Casimir bounds for Mn₈ as a strip of 6 edge-sharing triangles

Sites 1, 8 are Mn⁴⁺ (s = 3/2); sites 2…7 are Mn³⁺ (s = 2). H = Σ J Sᵢ·Sⱼ over 13 bonds (model values, cm⁻¹):
J = 40 on 1–3, 6–8
J = 20 on 1–2, 7–8
J = −8 on 2–3, 3–4, 4–5, 5–6, 6–7
J = 6 on 2–4, 3–5, 4–6, 5–7
Bound E₀, the lowest of its 250,000 energies, by splitting H into solvable pieces.

Bounds are rounded outwards (lower ones down, upper ones up). Gaps, the slack and its shares come from the printed numbers.

If H is a sum of pieces, E₀ is at least the sum of their lowest eigenvalues. S(A) sums the spins on the sites A, so S(A)² = Σ s(s+1) + 2Σ Sᵢ·Sⱼ. Two such spins of sizes a and b, coupled to c (written a ⊗ b → c), have S(A)·S(B) = [c(c+1) − a(a+1) − b(b+1)]/2. Images are under (1 8)(2 7)(3 6)(4 5).

Minimizing each bond, E₀ ≥ −2×20×(3/2)×(2 + 1) − 2×40×(3/2)×(2 + 1) − 5×8×2×2 − 4×6×2×(2 + 1) = −844. That would need S₄·S(2,6) = −2×6 = −12, below its minimum −10.

A star is a site with some of its neighbours. A linear program shares the couplings among stars:
  20 S₁·S(2,3) ≥ −20×(3/2)×(4 + 1) = −150; likewise S₈·S(6,7)
  6 S₄·S(2,6) ≥ −6×2×(4 + 1) = −60; likewise S₅·S(3,7)
  20 S₁·S₃ ≥ −20×(3/2)×(2 + 1) = −90; likewise S₆·S₈
  −8 S₂·S₃ ≥ −8×2×2 = −32; likewise S₆·S₇
  −8 S₃·S₄ ≥ −8×2×2 = −32; likewise S₅·S₆
  −8 S₄·S₅ ≥ −8×2×2 = −32
Pairs in several pieces get their full J: 2×20 = 40 on 1–3 (and pairs equivalent by symmetry). So E₀ ≥ −2×150 − 2×60 − 2×90 − 2×32 − 2×32 − 32 = −760. Triangles such as S(1,2,3)² gain nothing. Bicliques such as S(1,4)·S(2,3) gain nothing.

S(A)², S(B)² and S(A)·S(B) commute, so mixed pieces are solvable too, bonded or not:
  −2.8 S₃·S(2,4,6,8) + 1.75 S(2,4,6,8)² is least at 2 ⊗ 3/2 → 7/2: −2.8×3 + 1.75×3.75 = −1.8375 [2 images]
  −4 S₄·S(1,3,5,8) + 1.25 S(1,3,5,8)² is least at 2 ⊗ 3 → 5: −4×6 + 1.25×12 = −9 [2 images]
  0.3 S₁·S(2,3,4) + 0.05 S(2,3,4)² is least at 3/2 ⊗ 4 → 5/2: 0.3×(−7.5) + 0.05×20 = −1.25 [2 images]
  −2 S₁·S(5,6,8) + 0.6 S(5,6,8)² is least at 3/2 ⊗ 5/2 → 4: −2×3.75 + 0.6×8.75 = −2.25 [2 images]
  −0.5 S(1,3)·S(2,8) + 4.75 S(1,3)² is least at 1/2 ⊗ 7/2 → 4: −0.5×1.75 + 4.75×0.75 = 2.6875 [2 images]
  −3.5 S₂·S(3,6,8) + 1.4 S(3,6,8)² is least at 2 ⊗ 5/2 → 9/2: −3.5×5 + 1.4×8.75 = −5.25 [2 images]
  20.2 S₁·S(2,3) + 0.6 S(2,3)² is least at 3/2 ⊗ 4 → 5/2: 20.2×(−7.5) + 0.6×20 = −139.5 [2 images]
  −2.5 S₃·S(2,4) + 1.2 S(2,4)² is least at 2 ⊗ 2 → 4: −2.5×4 + 1.2×6 = −2.8 [2 images]
Pairs in several pieces get their full J: 20.2 + 0.3 − 0.5 = 20 on 1–2; 20.2 + 9.5 + 3.5 + 2.8 + 2.5 + 1.2 + 0.3 = 40 on 1–3; 2.5 + 1.2 + 0.3 − 4 = 0 on 1–4; 3.5 + 2.5 − 2 − 4 = 0 on 1–5; 2.8 + 2.5 − 0.5 − 2 − 2.8 = 0 on 1–6; 3.5 − 3.5 = 0 on 1–7, 2–6; 2×2.5 − 2×0.5 − 2×2 = 0 on 1–8; 1.2 + 0.1 − 0.5 − 2.5 − 2.8 − 3.5 = −8 on 2–3; 3.5 + 2.4 + 0.1 = 6 on 2–4; 1.2 + 0.1 − 2.5 − 2.8 − 4 = −8 on 3–4; 3.5 + 2.5 = 6 on 3–5; 2×2.8 − 2×2.8 = 0 on 3–6; −2×4 = −8 on 4–5 (and pairs equivalent by symmetry). Subtract the squares' s(s+1) terms, 40.5×6 + 22×3.75 = 325.5. So E₀ ≥ −2×1.8375 − 2×9 − 2×1.25 − 2×2.25 + 2×2.6875 − 2×5.25 − 2×139.5 − 2×2.8 − 325.5 = −643.9.

Any state's mean energy bounds E₀ from above. A collinear state with 2, 3, 6, 7 down frustrates 3–4, 5–6 and gives −2×120 − 2×60 − 3×32 − 4×24 + 2×32 = −488. In a coupled state Sᵢ acts as gᵢS(A) (projection theorem), with g = 1 at first. Joining A to B adds the energy K times the product S(A)·S(B), where K = Σ J gᵢgⱼ over the bonds between them:
  Align S(2,3) to 4: g = 1/2, inner bonds −8×4 = −32.
  Align S(4,8) to 7/2: g = 3/7 for s = 3/2 and 4/7 for s = 2.
  S(4,8) with S₆, 7/2 ⊗ 2 → 3/2: product (3.75 − 15.75 − 6)/2 = −9, K = 6×(4/7) + 40×(3/7) = 144/7, energy −1296/7; g scales by (15.75 − 9)/3.75 = 9/5 and −4/5.
  S(4,6,8) with S₇, 3/2 ⊗ 2 → 1/2: product (0.75 − 3.75 − 6)/2 = −4.5, K = −8×(−4/5) + 20×(27/35) = 764/35, energy −3438/35; g scales by (3.75 − 4.5)/0.75 = −1 and 2.
  S(4,6,7,8) with S₅, 1/2 ⊗ 2 → 3/2: product (3.75 − 0.75 − 6)/2 = −1.5, K = −8×(−36/35) − 8×(4/5) + 6×2 = 484/35, energy −726/35; g scales by (0.75 − 1.5)/3.75 = −1/5 and 6/5.
  S₁ with S(2,3), 3/2 ⊗ 4 → 5/2: product (8.75 − 3.75 − 20)/2 = −7.5, K = 20×(1/2) + 40×(1/2) = 30, energy −225; g scales by (3.75 − 7.5)/8.75 = −3/7 and 10/7.
  S(1,2,3) with S(4…8), 5/2 ⊗ 3/2 → 1: product (2 − 8.75 − 3.75)/2 = −5.25, K = 6×(36/175)×(5/7) − 8×(36/175)×(5/7) + 6×(5/7)×(6/5) = 1188/245, energy −891/35.
So E₀ ≤ −32 − 1296/7 − 3438/35 − 726/35 − 225 − 891/35 = −4106/7, with S = 1.

method | certified E₀ | relative gap to −603.70
13 bonds | ≥ −844.00 | 40%
+ 54 stars | ≥ −760.00 | 26%
+ 6 triangles | ≥ −760.00 | 26%
+ 5 bicliques | ≥ −760.00 | 26%
16 pieces as above | ≥ −643.90 | 6.7%
best mixed pieces found (0.1 s) | ≥ −642.38 | 6.4%
SDP, ⟨O†O⟩ ≥ 0 for O linear in the spins (16 moments, <0.1 s) | ≥ −765.38 | 27%
SDP, O quadratic (230 moments, <0.1 s) | ≥ −606.31 | 0.43%
collinear | ≤ −488.00 | 19%
coupled | ≤ −586.57 | 2.8%
matrix-product state (63 multiplets kept, S = 1, 0.6 s) | ≤ −603.70 | 0

Uncertified ⟨Sᵢ·Sⱼ⟩, averaged over images, in the matrix-product state (coupled state in brackets): −3.25 (−3.61) on 1–2, −4.05 (−3.80) on 1–3, 3.69 (3.80) on 2–3, −4.06 (−1.89) on 2–4, −2.43 (−0.99) on 3–4, −4.60 (−4.82) on 3–5, 3.21 (1.54) on 4–5. The last split's slack, −603.7 + 643.9 = 40.2, divides among its pieces by how far their means in that state (from unrounded correlations) exceed their minima:
piece | mean | minimum | share with images
−0.5 S(1,3)·S(2,8) + 4.75 S(1,3)² | 7.8 | 2.6875 | 25%
−2.5 S₃·S(2,4) + 1.2 S(2,4)² | 1.5 | −2.8 | 21%
20.2 S₁·S(2,3) + 0.6 S(2,3)² | −135.9 | −139.5 | 18%
−2.8 S₃·S(2,4,6,8) + 1.75 S(2,4,6,8)² | 1.4 | −1.8375 | 16%
−3.5 S₂·S(3,6,8) + 1.4 S(3,6,8)² | −3.8 | −5.25 | 7%
−2 S₁·S(5,6,8) + 0.6 S(5,6,8)² | −0.9 | −2.25 | 7%
−4 S₄·S(1,3,5,8) + 1.25 S(1,3,5,8)² | −8.17 | −9 | 4%
0.3 S₁·S(2,3,4) + 0.05 S(2,3,4)² | −1.03 | −1.25 | 1%
Rounding makes the shares total 99%.